A ground-state bootstrap for a spin-½ chain with XYY, YYX, XZ, ZX and X terms

Each site n ∈ ℤ has a spin ½, with Pauli matrices Xₙ, Yₙ, Zₙ, and

H = Σₙ [XₙYₙ₊₁Yₙ₊₂ + YₙYₙ₊₁Xₙ₊₂ + 0.75 (XₙZₙ₊₁ + ZₙXₙ₊₁) − Xₙ].

Without a trial state, bound ⟨XₙZₙ₊₁⟩ and the energy per site, e, in every translation-invariant ground state.

Bounds are rounded outwards (lower ones down, upper ones up). Widths and percentages come from the printed bounds.

A ground state is stationary and no local operator A can lower its energy, so ⟨[H, A]⟩ = 0 and ⟨A†[H, A]⟩ ≥ 0. Here

[H, Xₙ] = 2i(0.75Xₙ₋₁Yₙ + 0.75YₙXₙ₊₁ − Xₙ₋₂Yₙ₋₁Zₙ − Xₙ₋₁ZₙYₙ₊₁ − Yₙ₋₁ZₙXₙ₊₁ − ZₙYₙ₊₁Xₙ₊₂),
[H, Yₙ] = 2i(−Zₙ − 0.75Xₙ₋₁Xₙ + 0.75Zₙ₋₁Zₙ − 0.75XₙXₙ₊₁ + 0.75ZₙZₙ₊₁ + Yₙ₋₂Yₙ₋₁Zₙ + ZₙYₙ₊₁Yₙ₊₂),
[H, Zₙ] = 2i(Yₙ − 0.75Zₙ₋₁Yₙ − 0.75YₙZₙ₊₁ + Xₙ₋₂Yₙ₋₁Xₙ − Yₙ₋₂Yₙ₋₁Yₙ + Xₙ₋₁XₙYₙ₊₁ + Yₙ₋₁XₙXₙ₊₁ + XₙYₙ₊₁Xₙ₊₂ − YₙYₙ₊₁Yₙ₊₂).

A semidefinite program over locally translation-invariant density matrices on four spins gives only ⟨XₙZₙ₊₁⟩ ≥ −0.708. Each line adds one equation, or the real part of one inequality, rescaled and with its strings translated to the origin. It was picked for its gain and brevity, from up to 12 violated ones tried at that step. Its value at the previous optimum and the program's new bound follow. Any last steps that gained almost nothing are left out.
- A = X₁Y₂: ⟨3X₁ + 8X₁Z₂ + 4Z₁X₃ + 3X₁X₂X₃ − 3X₁Y₂Y₃ − 3X₁Z₂Z₃ + 4X₁Y₂Z₃Y₄ − 4X₁Z₂Y₃Y₄⟩ = 0 (was −5.66), and now ⟨XₙZₙ₊₁⟩ ≥ −0.673.
- A = Z₁Y₂: ⟨3Z₁ + 4X₁X₂ + 4Y₁Y₂ − 4Z₁Z₂ + 4X₁X₃ − 4Y₁Y₃ − 3Z₁X₂X₃ − 3Z₁Y₂Y₃ + 3Z₁Z₂Z₃ + 4X₁Y₂X₃Y₄ − 4Y₁Y₂Y₃Y₄ + 4Z₁Z₂Y₃Y₄⟩ = 0 (was −1.17), and now ⟨XₙZₙ₊₁⟩ ≥ −0.663.
- A = Y₁: ⟨2Z₁ + 3X₁X₂ − 3Z₁Z₂ − 2Y₁Y₂Z₃ − 2Z₁Y₂Y₃⟩ = 0 (was 0.48), and now ⟨XₙZₙ₊₁⟩ ≥ −0.660.

Starting afresh from ⟨XₙZₙ₊₁⟩ ≤ 0.708:
- A = 2X₁Y₂ + iX₁Z₂: ⟨10X₁ + 6Z₁ − 21X₁Z₂ + 8Y₁Y₂ − 6Z₁X₂ − 30X₁Y₂Y₃ + 6X₁Z₂X₃ − 10Y₁Y₂X₃ + 8X₁Y₂Y₃X₄⟩ ≥ 8 (was −14.85), and now ⟨XₙZₙ₊₁⟩ ≤ 0.505.
- A = X₁Y₂: ⟨3X₁ + 8X₁Z₂ + 4Z₁X₃ + 3X₁X₂X₃ − 3X₁Y₂Y₃ − 3X₁Z₂Z₃ + 4X₁Y₂Z₃Y₄ − 4X₁Z₂Y₃Y₄⟩ = 0 (was 6.11), and now ⟨XₙZₙ₊₁⟩ ≤ 0.416.
- A = Y₁ + Y₂ + iX₁X₂: ⟨2X₁ − 6X₁Z₂ − 3Y₁Y₂ − 6Z₁X₂ − 3X₁X₃ − 4X₁Y₂Y₃ − 4Y₁Y₂X₃ + 4Y₁Z₂Y₃⟩ ≥ 3 (was −1.91), and now ⟨XₙZₙ₊₁⟩ ≤ 0.372.
- A = Y₁: ⟨2Z₁ + 3X₁X₂ − 3Z₁Z₂ − 2Y₁Y₂Z₃ − 2Z₁Y₂Y₃⟩ = 0 (was 0.93), and now ⟨XₙZₙ₊₁⟩ ≤ 0.364.

Starting afresh from e ≤ 1.909:
- A = Z₁Y₂: ⟨8X₁ − 3X₁Z₂ − 9Z₁X₂ − 16X₁Y₂Y₃ − 8Y₁Y₂X₃⟩ ≥ 0 (was −19.02), and now e ≤ 0.664.
- A = Y₁ − 2Y₁Z₂: ⟨24X₁ − 29X₁Z₂ − 9Z₁X₂ − 18X₁Y₂Y₃ + 6X₁Z₂Z₃ − 34Y₁Y₂X₃ + 6Z₁X₂Z₃ + 8Y₁Y₂X₃Z₄⟩ ≥ 0 (was −38.85), and now e ≤ 0.342.
- A = 2Y₁ + iX₁X₂: ⟨8X₁ − 15X₁Z₂ − 6Y₁Y₂ − 15Z₁X₂ − 6X₁X₃ − 12X₁Y₂Y₃ − 12Y₁Y₂X₃ + 8Y₁Z₂Y₃⟩ ≥ 6 (was −11.42), and now e ≤ 0.145.

The state may be averaged over complex conjugation and over the Pauli strings that commute with H, which settles many equations. With the remaining ones that fit the window (for single strings A within it), and the inequalities of all A on k adjacent spins, the bounds are as follows. Widths are those of e, relative to the estimate |e| ≈ 1.82363 from the trial state below.

spins | k | equations | ⟨XₙZₙ₊₁⟩ | e | width / |e| | time
3 | 1 | 1 | −0.708 to 0.634 | −2.478 to 0.001 | 136% | 0.04 s
4 | 2 | 5 | −0.631 to 0.248 | −1.909 to −0.503 | 77% | 0.08 s
5 | 3 | 22 | −0.544 to −0.072 | −1.8535 to −1.069 | 43% | 2 s
6 | 3 | 94 | −0.495 to −0.131 | −1.844 to −1.135 | 39% | 28 s

A matrix-product state of bond dimension 32 has ⟨XₙZₙ₊₁⟩ = −0.2947 and proves e ≤ −1.82363. On five spins:

conditions | ⟨XₙZₙ₊₁⟩
equations only | −0.567 to 0.567
equations, k = 1 | −0.567 to 0.352
equations, k = 2 | −0.567 to 0.129
equations, k = 3 | −0.544 to −0.072
e ≤ −1.82363 only | −0.442 to −0.216
equations, k = 3, e ≤ −1.82363 | −0.368 to −0.277

The interval from commutators, of width 0.472, is 2.1 times wider than the one from the trial energy, of width 0.226. On five spins positivity alone gives e ≥ −1.8557, and commutators raise that to −1.8535, closing about 7% of its gap to −1.82363. Without a trial state, the best bounds are −0.495 ≤ ⟨XₙZₙ₊₁⟩ ≤ −0.131 and −1.844 ≤ e ≤ −1.135. They come from the first table's row for six spins. The programs' certificates are not printed.